Entropy of the hard-core lattice gas on the Shastry–Sutherland lattice

The infinite Shastry–Sutherland lattice has sites A, B, C and D in each cell (x,y). The bonds are A–B, A–B(−1,0), A–C, A–C(0,−1), A–D(−1,−1), B–C, B–D, B–D(0,−1), C–D, C–D(−1,0) and their translates, where a bare letter means cell 0. Each site holds n = 0 or 1 particles. The Boltzmann weight has a factor (1 − nᵢnⱼ) for each bond. Z sums these weights on a box of N sites with free boundaries. Bound p = lim (ln Z)/N, the entropy per site.

Bounds are rounded outwards (lower ones down, upper ones up). Gaps and percentages come from the printed numbers.

Give the states 0, 1 independent probabilities (1, 0) on A, B and C; (1/2, 1/2) on D, which breaks no exclusion. No state has an entropy above p, so p ≥ 0.1732.

Order the sites by y, then x, then letter, and write the weight as a product of one factor W per site, which depends on that site and on a few earlier ones, its shield. Summing over the last site turns its W into a number R(shield), and so on backwards, so each site multiplies Z by between min R and max R. Moving a positive factor from some sites in one W to their translates in another leaves p unchanged, and can make R more even. Each site is numbered 0, and its shield 1, 2, … is the first k of its list, but always includes those before the semicolon, with which it interacts.
A: B(−1,0), C(0,−1), D(−1,−1); D(−1,0), D(0,−1), C(1,−1), D(1,−1), C(2,−1), D(−2,0), C(−1,0)
B: A, D(0,−1); D(−1,0), C(1,−1), D(1,−1), C(2,−1), D(2,−1), D(−2,0), C(−1,0), C(3,−1)
C: B, A, D(−1,0); D(1,−1), D(−2,0), C(1,−1), D(0,−1), C(−1,0), C(2,−1), D(2,−1)
D: C, B; D(1,−1), D(−1,0), C(1,−1), D(0,−1), C(2,−1), D(2,−1), D(−2,0), C(−1,0)
States that break an exclusion within the shield cannot occur, and are left out.

With nothing moved, only the sites that interact with site 0 matter.
A: With the exclusion already obeyed on 1–3 and 2–3, W = (1 − n₀n₁)(1 − n₀n₂)(1 − n₀n₃), so R(000) = 2, and otherwise R = 1.
B: W = (1 − n₀n₁)(1 − n₀n₂), so R(00) = 2, R(01) = R(10) = R(11) = 1.
C: With the exclusion already obeyed on 1–2, W = (1 − n₀n₁)(1 − n₀n₂)(1 − n₀n₃), so R(000) = 2, and otherwise R = 1.
D: With the exclusion already obeyed on 1–2, W = (1 − n₀n₁)(1 − n₀n₂), so R(00) = 2, R(01) = R(10) = 1.
Hence 1 × 1 × 1 × 1 ≤ e^(4p) ≤ 2 × 2 × 2 × 2, and 0.000 ≤ p ≤ 0.694.

At k = 2, move factors from 1 of A to 0 of B; 2 of A to 0 of C; 3 of A to 0 of D; 1 of B to 0 of A; 2 of B to 0 of D; 2 of D to 0 of B and 1 of D to 0 of C.
A: With the exclusion already obeyed on 1–3 and 2–3, W = (1 − n₀n₁)(1 − n₀n₂)(1 − n₀n₃) · (4/3)^(n₁ + n₂ + n₃) · (5/6)^n₀, so R(000) = 1 + 5/6 = 11/6, R(001) = R(010) = R(100) = 4/3, R(110) = 16/9.
B: W = (1 − n₀n₁)(1 − n₀n₂) · (3/4)^n₀ · (6/5)^(n₁ + n₂) · (3/5)^n₀, so R(00) = 1 + 9/20 = 29/20, R(01) = R(10) = 6/5, R(11) = 36/25.
C: With the exclusion already obeyed on 1–2, W = (1 − n₀n₁)(1 − n₀n₂)(1 − n₀n₃) · (3/4)^n₀ · (3/5)^n₀, so R(000) = 1 + 9/20 = 29/20, and otherwise R = 1.
D: With the exclusion already obeyed on 1–2, W = (1 − n₀n₁)(1 − n₀n₂) · (3/4)^n₀ · (5/6)^n₀ · (5/3)^(n₁ + n₂), so R(00) = 1 + 5/8 = 13/8, R(01) = R(10) = 5/3.
Hence 4/3 × 6/5 × 1 × 13/8 ≤ e^(4p) ≤ 11/6 × 29/20 × 29/20 × 5/3, and 0.238 ≤ p ≤ 0.466.

At k = 4, move factors from 1 of A to 0 of B; 2 of A to 0 of C; 3 of A to 0 of D; 1 of B to 0 of A; 2 of B to 0 of D; 2 of D to 0 of B; 1 of D to 0 of C and 1,2 of A to 0,4 of B.
A: With the exclusion already obeyed on 1–3, 2–3 and 1–4, W = (1 − n₀n₁)(1 − n₀n₂)(1 − n₀n₃) · (7/4)^(n₁ − n₁n₂ + n₂ + n₃) · (7/9)^n₀, so R(0000) = R(0001) = 1 + 7/9 = 16/9, and otherwise R = 7/4.
B: With the exclusion already obeyed on 2–4, W = (1 − n₀n₁)(1 − n₀n₂) · (4/7)^(n₀ − n₀n₄) · (9/7)^(n₁ + n₂) · (7/10)^n₀, so R(0000) = R(0010) = 1 + 2/5 = 7/5, R(0001) = R(0011) = 1 + 7/10 = 17/10, R(1100) = R(1110) = 81/49, and otherwise R = 9/7.
C: With the exclusion already obeyed on 1–2, W = (1 − n₀n₁)(1 − n₀n₂)(1 − n₀n₃) · (4/7)^n₀ · (7/10)^n₀, so R(0000) = R(0001) = 1 + 2/5 = 7/5, and otherwise R = 1.
D: With the exclusion already obeyed on 1–2 and 1–4, W = (1 − n₀n₁)(1 − n₀n₂) · (4/7)^n₀ · (7/9)^n₀ · (10/7)^(n₁ + n₂), so R(0000) = R(0001) = R(0010) = R(0011) = 1 + 4/9 = 13/9, and otherwise R = 10/7.
Hence 7/4 × 9/7 × 1 × 10/7 ≤ e^(4p) ≤ 16/9 × 17/10 × 7/5 × 13/9, and 0.291 ≤ p ≤ 0.453.

Next, arbitrary moved factors are optimized for each side separately, the lower one by a local search. The upper bound is then the Markov entropy decomposition, which replaces the entropy per site by that of a site given its shield. Gaps are relative to Δ ≈ 0.361, the midpoint of the best bounds.
k | shield states | p ≥ | p ≤ | gap/Δ | time
2 | 18 | 0.346 | 0.400 | 15% | 0.1 s
3 | 25 | 0.350 | 0.392 | 12% | 0.2 s
4 | 42 | 0.351 | 0.375 | 6.6% | 0.2 s
5 | 72 | 0.354 | 0.366 | 3.3% | 0.2 s
6 | 110 | 0.3598 | 0.3637 | 1.1% | 0.2 s
7 | 172 | 0.3604 | 0.3628 | 0.66% | 0.3 s
8 | 279 | 0.3607 | 0.3620 | 0.36% | 0.4 s
9 | 455 | 0.36111 | 0.36176 | 0.18% | 0.8 s
10 | 655 | 0.36139 | 0.36158 | 0.053% | 1 s

The Bethe approximation, 0.3741, lies 3.5% of Δ above the best upper bound. At k = 9, the upper bound is 0.694 with nothing moved, 0.3994 with one-site factors, 0.36314 with pairs, 0.36177 with triples and 0.36176 with four-site factors, as with all factors.

The local distribution that attains the k = 10 upper bound has, uncertified, ⟨nᵢ⟩ = 0.183, against 0.125 in the product state. With an added weight w^(nᵢ) for each site, the bounds on p are these.
w | product state ≥ | k = 9 ≥ | k = 9 ≤
4/5 | 0.146 | 0.32168 | 0.32209
7/8 | 0.156 | 0.33722 | 0.33772
10/11 | 0.161 | 0.34397 | 0.34451
1 | 0.173 | 0.36111 | 0.36176
11/10 | 0.185 | 0.37869 | 0.37946
8/7 | 0.190 | 0.38586 | 0.38669
5/4 | 0.202 | 0.40293 | 0.40391